11 repelling beads joined by 16 springs

Classical beads a to k move in three dimensions. Each of the springs ab, ag, bc, bg, bk, cd, ci, de, dj, dk, ef, eh, ej, fg, fi, gh has the energy r²/2, and each of the 55 pairs of beads adds 1/r, r being their distance. Springs can cross. Enclose the lowest energy E₀.

Bounds are rounded outwards (lower ones down, upper ones up), the best c down, and energies in other dimensions up. Gaps come from the printed bounds.

For any w > 0, 1/r ≥ m(w) − wr²/2 with m = (3/2)w^(1/3), and equality at w = 1/r³. Giving each pair a weight w leaves Σ m(w) plus a quadratic form in the positions, with the matrix Ω = L − L(w), where L is the springs' graph Laplacian and L(w) that of the weights. So Ω ⪰ 0 proves E₀ ≥ Σ m(w).

Equal weights. The degrees are 2, 4, 3, 4, 4, 3, 4, 2, 2, 2, 2, and det(λ − L) = λ(λ − 1)(λ − 2)(λ − 4)(λ − 5)(λ³ − 10λ² + 27λ − 20)(λ³ − 10λ² + 29λ − 22). Its lowest nonzero root, 1, must cover the eigenvalue 11w of L(w), so w = 0.0909 (rounded down) and E₀ ≥ 37.09.

Paths. There are 16, 25, 13, 1 pairs at graph distances D = 1, 2, 3, 4. Try w = c/D³. By Cauchy–Schwarz a pair's r² is at most D times the sum of r² along a shortest path, so it loads each spring there by c/D², shared equally among such paths. The loads, divided by c, are
bc cd ef fg: 1 + 4/4 + 3/9 + (1/4)/16 = 2.349
bg de: 1 + 4/4 + (5/2)/9 = 2.2778
bk dk eh gh: 1 + 3/4 + 3/9 + (1/4)/16 = 2.099
ci fi: 1 + 3/4 + 2/9 = 1.9722
ab ag dj ej: 1 + 2/4 + (3/2)/9 + (1/2)/16 = 1.6979
Loads up to 1 keep Ω ⪰ 0, so c ≈ 0.4257. The unrounded c gives m ≈ 1.1284, 0.5642, 0.3761, 0.2821 and E₀ ≥ 37.33. Testing Ω directly allows c = 0.5798, for 41.38.

Free weights. E is convex in the Gram matrix of the beads, so its minimum in 10 dimensions is easy to find, and its unrounded distances give the best w, here rounded down.
pairs | D | r | w | m
ab ag dj ej | 1 | 1.218 | 0.553 | 1.2312
bc cd ef fg | 1 | 1.419 | 0.349 | 1.0561
bg de | 1 | 1.350 | 0.406 | 1.1107
bk dk eh gh | 1 | 1.352 | 0.404 | 1.1089
ci fi | 1 | 1.298 | 0.457 | 1.1554
ac af cj fj | 2 | 2.492 | 0.0645 | 0.6016
ah ak hj jk | 2 | 2.446 | 0.0683 | 0.6131
bd eg | 2 | 1.945 | 0.135 | 0.7695
bf ce cg df | 2 | 2.098 | 0.108 | 0.7143
bh dh ek gk | 2 | 2.394 | 0.0728 | 0.6263
bi di ei gi | 2 | 2.292 | 0.083 | 0.6543
cf | 2 | 1.768 | 0.18 | 0.8469
ck fh | 2 | 1.646 | 0.224 | 0.9110
ad ae bj gj | 3 | 3.013 | 0.0365 | 0.4976
ai ij | 3 | 2.958 | 0.0386 | 0.5069
be dg | 3 | 2.368 | 0.0753 | 0.6334
ch fk | 3 | 2.798 | 0.0456 | 0.5359
hi ik | 3 | 2.886 | 0.0415 | 0.5193
hk | 3 | 2.893 | 0.0412 | 0.5181
aj | 4 | 3.905 | 0.0167 | 0.3834
Ω has the diagonal 0.5, 1.777, 1.05, 1.777, 1.777, 1.05, 1.777, 0.558, 0.594, 0.5, 0.558, and exact elimination finds only the positive pivots 0.500, 1.38, 0.787, 1.32, 1.55, 0.650, 0.394, 0.004, 0.002, 0.003. So E₀ ≥ 42.446. Weights of 14 digits (<0.01 s) give 42.470734, and with the best of 150 descents in 3D,
42.470734 ≤ E₀ ≤ 42.470735.

Relative to the upper bound, the gap is 13% with equal weights, 12% with paths, 2.6% with the best c and under 0.0001% with free weights. The relaxed optimum spans 3 dimensions (numerically), with Σx² = 11.4, 7.57, 6.09 along its principal axes. The best energies found in 1D (58.8460) and in 2D (44.7053) obey the same bound.